Second-order perturbation theory made rigorous: a lower bound on the ¹P° energy of Se³⁰⁺

In Se³⁰⁺, N = 4 electrons move around a fixed nucleus of charge Z = 34. In atomic units their nonrelativistic Hamiltonian is H = Σ h_i + Σ 1/r_ij, with h = −½∇² − Z/r and the second sum over the 6 pairs. We bound E, the lowest energy with total spin S = 0, orbital angular momentum L = 1 and odd parity, in the continuum and not just in a basis set. H conserves those and the z components of S and L, so we fix them all. States and levels of H always mean those of this sector. Working is shown rounded, but the final bounds have been verified in interval arithmetic from the exact integrals. Bounds on E are rounded outwards, and the windows between them come from the printed numbers. Some other working uses unrounded values, so its last digits may not match, and a number printed as zero may only be small.

Shells and pairs
The levels of h are −Z²/2n², which is −578 for the K shell (1s) and −144.5 for the L shell (2s and 2p). Call everything orthogonal to them external, or X. There h ≥ −Z²/18 = −64.2. The lowest occupation of the shells is K²L², with a one-electron energy of −(5/4)Z² = −1445. Its only ¹P° term comes from the configuration 1s² 2s 2p. Call it Φ. Here are the hydrogenic pair states ψ, with the mean number of pairs that Φ has in each. The last column is the squared norm of the part of ψ/r₁₂ in which both electrons are external.
pair | number | ⟨r₁₂⟩ | ⟨1/r₁₂⟩ | both external
1s² ¹S | 1 | 0.06434 | 21.25 | 221
1s2s ¹S | 1/2 | 0.1815 | 7.882 | 42.0
1s2s ³S | 3/2 | 0.1842 | 6.390 | 1.14
1s2p ¹P° | 1/2 | 0.1502 | 8.836 | 21.8
1s2p ³P° | 3/2 | 0.1583 | 7.675 | 5.07
2s2p ¹P° | 1 | 0.1978 | 6.508 | 14.8

The upper bound
Summed over the pairs, the repulsion is 21.25 + (1/2)·7.882 + (3/2)·6.390 + (1/2)·8.836 + (3/2)·7.675 + 6.508 = 57.2, so the hydrogenic state has the energy −1387.8. With Z − q in place of Z in its orbitals, it has −(5/4)(Z² − q²) + 1.683(Z − q). That is least at q = 0.673, and gives E ≤ −1388.3. Hydrogenic orbitals with the separate charges 33.7 for 1s, 32.7 for 2s and 32.1 for 2p, made orthogonal in order of n, give E ≤ −1388.7.

Floors under the other states
Bazley's inequality says that 1/r₁₂ ≥ Π(Π r₁₂ Π)⁻¹Π for any projector Π on pair states. For each pair we may choose Π according to where the other electrons are, since that commutes with everything that acts on the pair. Take Π to project on the KK, KL or LL pair states, whichever makes the number of K electrons 2. The resulting Hamiltonian conserves the occupation of the shells. With two K electrons, each pair within the K and L shells keeps a repulsion of 1/⟨r₁₂⟩. All other pairs keep nothing.

In K²LX, the K and L electrons must have spin 1/2. Of such terms, 1s² 2s ²S keeps the least repulsion, 15.54 + (1/2)·5.510 + (3/2)·5.430 = 26.4. In the same way, each other occupation that occurs in the sector has a floor under its energy.
occupation | one-electron energy ≥ | lowest term | repulsion kept | floor
K²LX | −1364.7 | 1s² 2s ²S | 26.4 | −1338.3
K²X² | −1284.4 | 1s² ¹S | 15.5 | −1268.9
KL³ | −1011.5 | – | 0 | −1011.5
KL²X | −931.2 | – | 0 | −931.2
KLX² | −850.9 | – | 0 | −850.9
L⁴ | −578.0 | – | 0 | −578.0
L³X | −497.7 | – | 0 | −497.7
L²X² | −417.4 | – | 0 | −417.4
Of the remaining occupations that symmetry doesn't rule out, KX³ has the lowest floor, −770.7.
Φ itself keeps a repulsion of 44.3, for an energy of −1400.7. So far, then, E ≥ −1400.7.

Treating Φ exactly
We needn't give up any repulsion in Φ. Let μ = ⟨Φ|H|Φ⟩ = −1387.8, and let R = (H − μ)Φ be the residual. Divide the states orthogonal to Φ into parts, such that H is at least the operator that equals μ + g_c on part c, and let w_c be the squared norm of R in that part. For a state aΦ + Σ χ_c, completing the square in each χ_c gives
⟨H − μ + x⟩ ≥ x|a|² + Σ [2 Re(a⟨χ_c|R⟩) + (x + g_c)|χ_c|²] ≥ [x − Σ w_c/(x + g_c)]|a|².
So E ≥ μ − x whenever every x + g_c is positive and x ≥ Σ w_c/(x + g_c). This is the Feshbach–Schur, or Löwdin, bound. Each gap g_c is a floor less μ.

Since Φ is an eigenstate of Σ h_i, R is just the part of (Σ 1/r_ij)Φ that is orthogonal to Φ. Its weight in KLX² is (1/2)·42.0 + (3/2)·1.14 + (1/2)·21.8 + (3/2)·5.07 = 41.2. Its weight in K²LX can be estimated from the spherical mean Y(r) of the potential that an outer electron feels from the others. The external part of Y times its orbital has a squared norm of ⟨Y²⟩ less the part within K and L, which is 518.2 − 431.9 = 86.3 for 2s and 562.5 − 485.0 = 77.6 for 2p. That adds up to 164 over the outer electrons, and with exchange and the other moves it is 127. Its whole squared norm is the variance σ² = 519, and the lowest gap is g = 49.5. Temple's inequality would give x = σ²/g = 10.5. Our inequality with a single part needs x(x + 49.5) = 519, or x = 8.89. But not all of R lies at the lowest floor. With one part for each occupation, x = 3.1:
part | weight w | gap g | w/(x + g)
K²LX | 127 | 49.5 | 2.4
K²X² | 14.8 | 118.9 | 0.1
KL³ | 20.6 | 376.3 | 0.1
KL²X | 83.6 | 456.6 | 0.2
KLX² | 41.2 | 536.8 | 0.1
L⁴ | 0.674 | 809.8 | 0.0
L³X | 10.2 | 890.1 | 0.0
L²X² | 221 | 970.3 | 0.2

Step 1
We can divide a part further by the hydrogenic shell n of its external electrons, counting the continuum as n = ∞. Beyond shell n, each has h ≥ −Z²/2(n + 1)². At each step we try separating the next shell wherever we can, as far as n = 4 for one external electron and n = 3 for two.

Fixing the angular momentum l of a lone external electron fixes the parity of the others and limits their L, which can rule out their lowest term. In each part of K²LX that isn't yet divided by l, we try separating the l with the most weight among those that would raise the floor.

The Hamiltonian H′ behind the floors discards D = H − H′ ≥ 0, whose mean in Φ is Δ = 57.2 − 44.3 = 12.9. With P = |Φ⟩⟨Φ|, our bound amounts to dropping (1 − P)D(1 − P). If we drop (1 − τP)D(1 − τP) instead, R is multiplied by τ, and Φ loses (1 − τ)²Δ. Writing s = Σ w_c/(x + g_c), the condition becomes x ≥ (1 − τ)²Δ + τ²s, which at the best τ is x ≥ sΔ/(s + Δ).

Of the seven divisions that we try, we list the best two.
try | x falls by
separate n = 3 in K²LX | 0.6
separate l = 0 in K²LX | 0.0
use the discarded repulsion | 0.6
So we use the discarded repulsion. Then x = 2.5, with s = 3.1.

Step 2
Of the seven divisions that we try, we list the best three.
try | x falls by
separate n = 3 in K²LX | 0.4
separate l = 0 in K²LX | 0.0
separate n = 3 in K²X² | 0.0
So we separate n = 3 in K²LX. Then x = 2.1, with:
part | weight w | gap g | w/(x + g)
K²LX with n = 3 for X | 37.9 | 49.5 | 0.7
K²LX with n ≥ 4 for X | 89.0 | 77.6 | 1.1

Step 3
The floors don't need any repulsion in Φ. So where Π would put a pair's electron back in the L shell to make K²L², we can instead project on pairs with that electron in shell n = 3. The largest eigenvalue of r₁₂ is under 13.62/Z with a K partner and 16.81/Z with an L partner, so that shell's floor in K²LX rises by 34(2/13.62 + 1/16.81) = 7.0. But Φ then keeps only its KK repulsion, so Δ grows to 41.7.

Of the eight divisions that we try, we list the best three.
try | x falls by
separate n = 4 in K²LX | 0.1
separate l = 0 in K²LX with n ≥ 4 for X | 0.0
separate n = 3 in K²X² | 0.0
let the n = 3 electron of K²LX feel the repulsion | −0.2
We keep a try only if it lowers x by at least 0.2, before rounding. Here none does, so we stop.

The proof
Take x = 2.2. The lowest gap of any state is 49.5, so every x + g_c is positive, and Σ w_c/(x + g_c) = 37.889/51.708 + 89.033/79.805 + 14.832/121.09 + 20.606/378.49 + 83.554/458.76 + 41.246/539.04 + 0.67373/811.99 + 10.166/892.26 + 221.47/972.54 = 2.52. With Δ = 12.91, that makes sΔ/(s + Δ) = 2.11 ≤ x. So E ≥ μ − 2.2, with μ ≥ −1387.8.

Result
−1390.0 ≤ E ≤ −1388.7. The window of 1.3 is 2.3% of the hydrogenic state's repulsion, where Bazley's inequality alone left 12.0. For comparison, we try the hydrogenic states of four other terms, each at its best q. Two come out below our window, and the higher of those is 1s² 2s 2p ³P°. It has a repulsion of 1.624Z, so with q = 0.650 its energy is at most −1390.3. That proves that the lowest ¹P° state lies at least 0.3 above the lowest ³P° state.